Stability against breakup of charges (−1, −1, −1, +3, −1) of masses (10, 1.5, 1.5, 1, 1)

Five point charges move in continuous three-dimensional space, with H = Σ pᵢ²/2mᵢ + Σᵢ<ⱼ qᵢqⱼ/rᵢⱼ and ħ = 1. Particles 1 to 5 have charges −1, −1, −1, +3, −1 and masses 10, 1.5, 1.5, 1, 1. E is the bottom of the spectrum, at zero total momentum, with identical particles symmetric in space. Labels such as 14 name groups of particles. Is there a bound state, and by how much?

All bounds are rounded outwards (lower ones down, upper ones up). Percentages come from the printed numbers and, except the first trial function's, are rounded down.

By the HVZ theorem the continuum starts at the lowest breakup into two fragments. A trial energy proves binding only against lower bounds on those. A fragment with no attraction counts as 0, and a pair with attraction −g/r and ν = 1/mᵢ + 1/mⱼ has −g²/(2ν). Triples are bounded below by a verified local energy (Barta) or by their pairs, and quadruples by a splitting into triples. Upper bounds come from Gaussians or from their own breakups. Rounded outwards:
14: g = 3, ν = 1.1, energy [−4.09091, −4.09090]
24, 34: g = 3, ν = 5/3, energy −2.7
45: g = 3, ν = 2, energy −2.25
124, 134: [−6.05372, −6.04320], at least 47% below its pair 14
145: [−5.60516, −5.59579], at least 36% below its pair 14
234: [−4.57400, −4.56740], at least 69% below its pair 24
245, 345: [−4.15986, −4.15370], at least 53% below its pair 24
1234: [−7.18446, −6.95155]
1245, 1345: [−6.83914, −6.64142]
2345: [−5.33615, −5.20136]

The breakups, up to symmetry, are:
fragments | their charges | energy
1234 + 5 | 0, −1 | [−7.18446, −6.95155]
1245 + 3 | 0, −1 | [−6.83914, −6.64142]
124 + 35 | +1, −2 | [−6.05372, −6.04320]
145 + 23 | +1, −2 | [−5.60516, −5.59579]
2345 + 1 | 0, −1 | [−5.33615, −5.20136]
234 + 15 | +1, −2 | [−4.57400, −4.56740]
245 + 13 | +1, −2 | [−4.15986, −4.15370]
235 + 14 | −3, +2 | [−4.09091, −4.09090]
125 + 34 | −3, +2 | −2.7
123 + 45 | −3, +2 | −2.25
1235 + 4 | −4, +3 | 0
The lowest is 1234 + 5.

A first trial function is exp(−Σ aᵢⱼrᵢⱼ²), with a₁₄ = 1.9, a₂₄ = a₃₄ = 0.36, a₄₅ = 0.0043 and the rest zero. Its kinetic energy is (3/2)Σaν ≈ (3/2)(1.9 × 1.1 + 2 × 0.36 × 5/3 + 0.0043 × 2) ≈ 4.95. Each ⟨1/r⟩ is √(8/(πΩ)), where Ω is the pair's resistance in a network of conductances aᵢⱼ: Ω₁₂ = Ω₁₃ = 3.304, Ω₁₄ = 0.5263, Ω₁₅ = 233.1, Ω₂₃ = 5.556, Ω₂₄ = Ω₃₄ = 2.778, Ω₂₅ = Ω₃₅ = 235.3, Ω₄₅ = 232.6. The potential energy is 2 × 0.8779 − 3 × 2.200 + 0.1045 + 0.6770 − 6 × 0.9574 + 2 × 0.1040 − 3 × 0.1046 ≈ −9.91. The total, about −4.96, is 31% short of −7.18446.

Sums of such Gaussians, symmetrized and with every aᵢⱼ locally optimized as a random search adds terms, under a growing cap on their widths, give in ball arithmetic the upper bounds U. Margins are relative, and rounded down.
Gaussians | U | margin below −7.18446 | below −6.95155 (no proof) | seconds
1 | −5.925 | −17.6% | −14.8% | 0.09
4 | −6.801 | −5.34% | −2.17% | 0.4
12 | −6.928 | −3.57% | −0.339% | 1.4
35 | −6.94942 | −3.28% | −0.0307% | 3.0
100 | −6.95149 | −3.25% | −8.64×10⁻⁴% | 7.2
300 | −6.95240 | −3.24% | 0.0122% | 35

The best U is 8.5×10⁻⁴ below the fragments' own upper bound, but two upper bounds prove nothing. Binding stays unproved until 1234 + 5 can be shown to lie above −6.95240. A separate splitting of H into triples gives E ≥ −7.538, so the binding energy is at most 0.587.

In the last trial state (⟨1/r⟩ is rounded so as to raise the energy, and ⟨r⟩ is uncertified):
pairs | qᵢqⱼ | ⟨1/r⟩ | ⟨r⟩ | ⟨r⟩ of the pair alone
12, 13 | +1 | 1.3292 | 1.03 | –
14 | −3 | 2.7890 | 0.533 | 0.550
15 | +1 | 0.20937 | 17.5 | –
23 | +1 | 0.92733 | 1.43 | –
24, 34 | −3 | 1.5075 | 1.01 | 0.833
25, 35 | +1 | 0.18238 | 17.6 | –
45 | −3 | 0.21701 | 17.5 | 1.00